A one-dimensional cluster ABCD with contact forces

The real line holds one particle A of mass 4, one particle B of mass 1, one particle C of mass 5 and one particle D of mass 5. H = Σpᵢ²/2mᵢ + Σgᵢⱼδ(xᵢ − xⱼ) over six pairs (ħ = 1), where g(AB) = 0, g(AC) = −2, g(AD) = −1, g(BC) = −2, g(BD) = 0 and g(CD) = −2. Is ABCD stable, and where is the bottom E of its spectrum?

Decimal bounds, including those on the margin of stability, are rounded outwards (lower ones down, upper ones up). Percentages come from the printed bounds.

A pair of reduced mass μ has the cusp exp(−κ|x|), with κ = −μg: κ(AB) = 0 × 4/5 = 0, κ(AC) = 2 × 20/9 = 40/9, κ(AD) = 1 × 20/9 = 20/9, κ(BC) = 2 × 5/6 = 5/3, κ(BD) = 0 × 5/6 = 0 and κ(CD) = 2 × 5/2 = 5. So AC is bound at −½ × 40/9 × 2 = −40/9, AD is bound at −½ × 20/9 × 1 = −10/9, BC is bound at −½ × 5/3 × 2 = −5/3 and CD is bound at −½ × 5 × 2 = −5.

Hall–Post: the internal kinetic energy is the sum of the pairs' relative ones with weights (mᵢ + mⱼ)/15, and each weight divides that pair's energy. That gives E ≥ −(40/9)/(3/5) − (10/9)/(3/5) − (5/3)/(2/5) − 5/(2/3) = −565/27 ≥ −20.9260.

Barta: E is at least the least Hψ/ψ of any positive ψ. The product ψ of the six cusps cancels every δ, and decays in each gap at the rate a = Σκ of the pairs spanning it. With vᵢ = −∂ᵢ ln ψ/mᵢ, the twelve orderings up to reflection have
ordering | a | v | Hψ/ψ = −Σ½mv² | probability
ABCD | 20/3, 25/3, 65/9 | −5/3, −5/3, 2/9, 13/9 | −995/81 | 0.0405
ABDC | 20/3, 25/3, 100/9 | −5/3, −5/3, −5/9, 20/9 | −1625/81 | 0.0263
ACBD | 20/3, 80/9, 65/9 | −5/3, −4/9, 5/3, 13/9 | −1025/81 | 0.0379
ACDB | 20/3, 80/9, 5/3 | −5/3, −4/9, 13/9, 5/3 | −1025/81 | 0.1644
ADBC | 20/3, 85/9, 100/9 | −5/3, −5/9, −5/3, 20/9 | −1625/81 | 0.0232
ADCB | 20/3, 85/9, 5/3 | −5/3, −5/9, 14/9, 5/3 | −1115/81 | 0.1548
BACD | 5/3, 25/3, 65/9 | −5/3, −5/3, 2/9, 13/9 | −995/81 | 0.1619
BADC | 5/3, 25/3, 100/9 | −5/3, −5/3, −5/9, 20/9 | −1625/81 | 0.1052
BCAD | 5/3, 85/9, 65/9 | −5/3, −14/9, 5/9, 13/9 | −1075/81 | 0.1429
BDAC | 5/3, 80/9, 100/9 | −5/3, −13/9, −5/9, 20/9 | −1585/81 | 0.0987
CABD | 100/9, 80/9, 65/9 | −20/9, 5/9, 5/3, 13/9 | −1585/81 | 0.0228
CBAD | 100/9, 85/9, 65/9 | −20/9, 5/3, 5/9, 13/9 | −1585/81 | 0.0214
The least value, in ABDC, ADBC and BADC, proves E ≥ −1625/81 ≥ −20.0618. The probabilities go as 1/Πa, and averaging with their unrounded values gives E ≤ −2830/189 ≤ −14.9735.

The v need not be a gradient. Squaring ∂ᵢ + mᵢvᵢ proves E ≥ −max Σ½mv² whenever the separation speeds of two neighbours, before and after their exchange, add up to at least −2g: 0 for AB, 4 for AC, 2 for AD, 4 for BC, 0 for BD and 4 for CD. The optimum rounds to this, with v reversed and negated in mirror images.
ordering | v | Σ½mv²
ABCD | −1.75, −1.83, 0.06, 1.72 | 15.20445
ABDC | −1.48, −1.52, −0.42, 1.92 | 15.193
ACBD | −1.95, −0.31, 1.8, 1.52 | 15.24125
ACDB | −1.96, −0.3, 1.51, 1.79 | 15.2105
ADBC | −1.49, −0.42, −1.52, 1.92 | 15.2524
ADCB | −1.71, −0.62, 1.57, 2.13 | 15.2399
BACD | −1.83, −1.75, 0.04, 1.72 | 15.19945
BADC | −1.54, −1.5, −0.41, 1.91 | 15.2263
BCAD | −2.15, −1.59, 0.62, 1.53 | 15.25255
BDAC | −1.53, −1.31, −0.4, 1.94 | 15.1897
CABD | −1.94, 0.42, 1.53, 1.31 | 15.2225
CBAD | −1.94, 1.5, 0.39, 1.32 | 15.1942
In ACDB, for instance, AC has 1.66 + 2.34 = 4 with CADB, CD has 1.81 + 2.19 = 4 with ADCB and DB has 0.28 − 0.28 = 0 with ACBD. Hence E ≥ −15.25255.

For an upper bound, let the rate in a gap depend freely on the two groups that it separates: a = 7 for A–BCD, 1.8 for B–ACD, 10.4 for C–ABD, 7.7 for D–ABC, 8.4 for AB–CD, 9 for AC–BD and 9.6 for AD–BC.
ordering | probability | v | Σ½mv² | contacts Σga
ABCD | 0.0398 | −1.75, −1.4, 0.14, 1.54 | 13.08 | −16.8 − 15.4 = −32.2
ABDC | 0.0295 | −1.75, −1.4, −0.4, 2.08 | 18.32 | −20.8
ACBD | 0.0371 | −1.75, −0.4, 1.3, 1.54 | 13.30 | −14 − 18 = −32
ACDB | 0.1589 | −1.75, −0.4, 1.44, 1.8 | 13.33 | −14 − 18 = −32
ADBC | 0.0258 | −1.75, −0.52, −0.8, 2.08 | 17.94 | −7 − 20.8 = −27.8
ADCB | 0.1489 | −1.75, −0.52, 1.56, 1.8 | 14.51 | −7 − 19.2 − 3.6 = −29.8
BACD | 0.1547 | −1.8, −1.65, 0.14, 1.54 | 13.04 | −16.8 − 15.4 = −32.2
BADC | 0.1146 | −1.8, −1.65, −0.4, 2.08 | 18.28 | −8.4 − 20.8 = −29.2
BCAD | 0.1354 | −1.8, −1.56, 0.475, 1.54 | 14.08 | −3.6 − 19.2 − 7.7 = −30.5
BDAC | 0.1069 | −1.8, −1.44, −0.35, 2.08 | 17.87 | −9 − 20.8 = −29.8
CABD | 0.0250 | −2.08, 0.35, 1.3, 1.54 | 17.84 | −20.8
CBAD | 0.0234 | −2.08, 0.8, 0.475, 1.54 | 17.52 | −20.8 − 7.7 = −28.5
The unrounded entries give E ≤ −15.0718, and sums of 3, 8 and 24 such functions give −15.0859, −15.1134 and −15.1286 (0.87 s).

Against E ≤ −15.1286, relative gaps are 38% for Hall–Post, 33% for Barta and 0.60% for the unrounded v, whose bound is −15.2193 (20 ms). Uncertified, the optimum's multipliers (and the trial state) give probability 0.149 (0.156) to ACDB, 0.144 (0.150) to BACD and 0.140 (0.144) to ADCB, the trial state's three likeliest orderings, while ⟨δ⟩ is 1.38 (1.42) for AB, 5.42 (5.37) for AC, 4.23 (4.32) for AD, 1.79 (1.75) for BC, 1.40 (1.44) for BD and 5.89 (5.85) for CD.

The same bound on the fragments gives thresholds of at least −13.3937 for B + ACD, at least −6.7766 for A + BCD, at least −6.2051 for D + ABC, −5 for AB + CD, −40/9 for AC + BD, −25/9 for AD + BC and at least −1.1112 for C + ABD. So ABCD is stable, by at least 1.7349, or about 11% of |E|.